The two lowest ⁵P° levels of Fe²²⁺, by Lehmann's method

Fe²²⁺ has four electrons around a clamped point nucleus of charge Z = 26. In the continuum, H = Σᵢ(pᵢ²/2 − 26/rᵢ) + Σᵢ<ⱼ 1/rᵢⱼ hartree. The sector ⁵P° has spin 2, L = 1 and odd parity, with multiplets at E₁ ≤ E₂ ≤ …. Enclose E₁ and E₂.

Bounds and ranges are rounded outwards (lower ends down, upper ends up), with c and η rounded up. Gaps and the last table's ranges come from the printed numbers.

For a large nuclear charge Z, first-order perturbation theory gives:
order as Z → ∞ | configuration | energy | at Z = 26
1 | 97.0% 1s2s2p3s, 2.0% 1s2p²3p and 1.0% 1s2s2p3d | −(29/36)Z² + 0.7979Z | −523.81
2 | 97.2% 1s2s2p3d, 1.4% 1s2p²3p and 1.4% 1s2s2p3s | −(29/36)Z² + 0.8590Z | −522.22
3 | 96.6% 1s2p²3p, 1.8% 1s2s2p3d and 1.6% 1s2s2p3s | −(29/36)Z² + 0.9011Z | −521.13

Lehmann's method needs a proved count of the ⁵P° levels below some ρ. Bazley's inequality 1/r₁₂ ≥ P(P r₁₂ P)⁻¹P gives solvable Hamiltonians below H, where P projects on pairs from a set of hydrogenic and compact Slater-type orbitals. All omitted orbitals of each l are lowered to the first of them (marked ≥) and feel no repulsion, so the lowest state that uses one is infinitely degenerate, and caps every bound.
orbitals | states | cap (core + omitted orbitals) | E₁ ≥ | E₂ ≥ | E₃ ≥
no repulsion | – | – | −544.556 | −544.556 | −544.556
1s–3s, 2p–3p, 3d | 26 | ⁴P° + ≥4s at −515.683 | −526.492 | −525.210 | −524.468
1s–3s, 2p–3p, 3d + 2 compact | 99 | ⁴P° + ≥4s at −514.618 | −525.127 | −524.132 | −522.929
1s–3s, 2p–3p, 3d + 5 compact | 476 | ⁴P° + ≥4s at −514.300 | −524.593 | −523.537 | −522.182
1s–3s, 2p–3p, 3d + 9 compact | 1993 | ⁴P° + ≥4s at −514.229 | −524.418 | −523.175 | −521.969
1s–3s, 2p–3p, 3d + 14 compact | 6624 | ⁴P° + ≥4s at −514.205 | −524.337 | −523.021 | −521.874
1s–3s, 2p–3p, 3d + 25 compact | 50324 | ⁴P° + ≥4s at −514.181 | −524.299 | −522.892 | −521.804

From above, 500 Gaussians exp(−Σ aᵢⱼ rᵢ·rⱼ) times one component of a vector u, with u linear in the rᵢ, projected on ⁵P°, give E₁ ≤ −524.271 and E₂ ≤ −522.838. E₁ and E₂ are at least 1.3 apart; E₂ and E₃ are at least 1.0 apart. So exactly two levels lie below ρ = −521.804.

If (H − x)(H − ρ)/(H + c) is negative on a j-dimensional trial space, with H + c > 0, at least j levels lie between x and ρ. For normalized Ritz vectors ψᵢ with values Uᵢ, the inverse is needed only on Rᵢ = (H − Uᵢ)ψᵢ, and only from above (Goerisch). Split H into kinetic and potential energy, T + V. In this sector H ≥ −524.299, so a dilation gives 0.94T + V ≥ −524.299/0.94. Hence H + c ≥ 0.06(T + 40) for c = 560.2 ≥ 0.06 × 40 + 524.299/0.94. Heat kernels then give a matrix η ≥ ⟨Rᵢ,(T + 40)⁻¹Rⱼ⟩. As (ρ + c)/0.06 ≤ 640, level i loses about 640ηᵢᵢ/(ρ − Uᵢ) while that is well below the spacings. Otherwise a higher vector's loss can drag down the levels beneath it. The proved bounds solve the whole 2×2 problem, in ball arithmetic.
15 Gaussians (3.1 s): U = −522.938, −518.021. The last isn't below ρ, so this count gives no lower bound.
50 Gaussians (13 s):
  U₁ = −524.068, ‖R₁‖² = 27300, η₁₁ = 0.122, proved E₁ ≥ −554.8
  U₂ = −522.500, ‖R₂‖² = 30300, η₂₂ = 0.240, proved E₂ ≥ −541.6
180 Gaussians (100 s):
  U₁ = −524.254, ‖R₁‖² = 7170, η₁₁ = 0.0142, proved E₁ ≥ −535.6
  U₂ = −522.807, ‖R₂‖² = 9490, η₂₂ = 0.0302, proved E₂ ≥ −527.51
500 Gaussians (830 s):
  U₁ = −524.271, ‖R₁‖² = 2470, η₁₁ = 0.00134, proved E₁ ≥ −524.897
  U₂ = −522.838, ‖R₂‖² = 4110, η₂₂ = 0.00347, proved E₂ ≥ −524.59

Lower bounds with 500 Gaussians, and gaps relative to binding energies of about 31.2 and 29.8:
method | E₁ | E₂
comparison Hamiltonian | −524.299 (0.090%) | −522.892 (0.18%)
Lehmann without the weight 1/(H + c) | −4505 (13000%) | −1522 (3400%)
one vector, ρ = the next comparison level | −524.861 (1.9%) | −524.87 (6.8%)
one vector, ρ = the bound just proved for the level above | no bound | −524.87 (6.8%)
both vectors together | −524.897 (2.0%) | −524.59 (5.9%)
For E₁, moving ρ from −522.892 to −521.804 by including the higher vector hardly changes the gap.

The ⁵P° continuum starts at the lowest ⁴P° level of Fe²³⁺, which a separate calculation puts in [−493.036, −493.034]. The best enclosures follow, with each binding energy also written as 264.5/ν². The last two columns are the trial states', and uncertified.
i | Eᵢ | Eᵢ − E₁ | binding | ν | ⟨Σrᵢ⟩ | repulsion
1 | [−524.299, −524.271] | 0 | [31.235, 31.265] | [2.9085, 2.9100] | 1.05 | 19.82
2 | [−522.892, −522.838] | [1.379, 1.461] | [29.802, 29.858] | [2.9763, 2.9792] | 0.947 | 21.09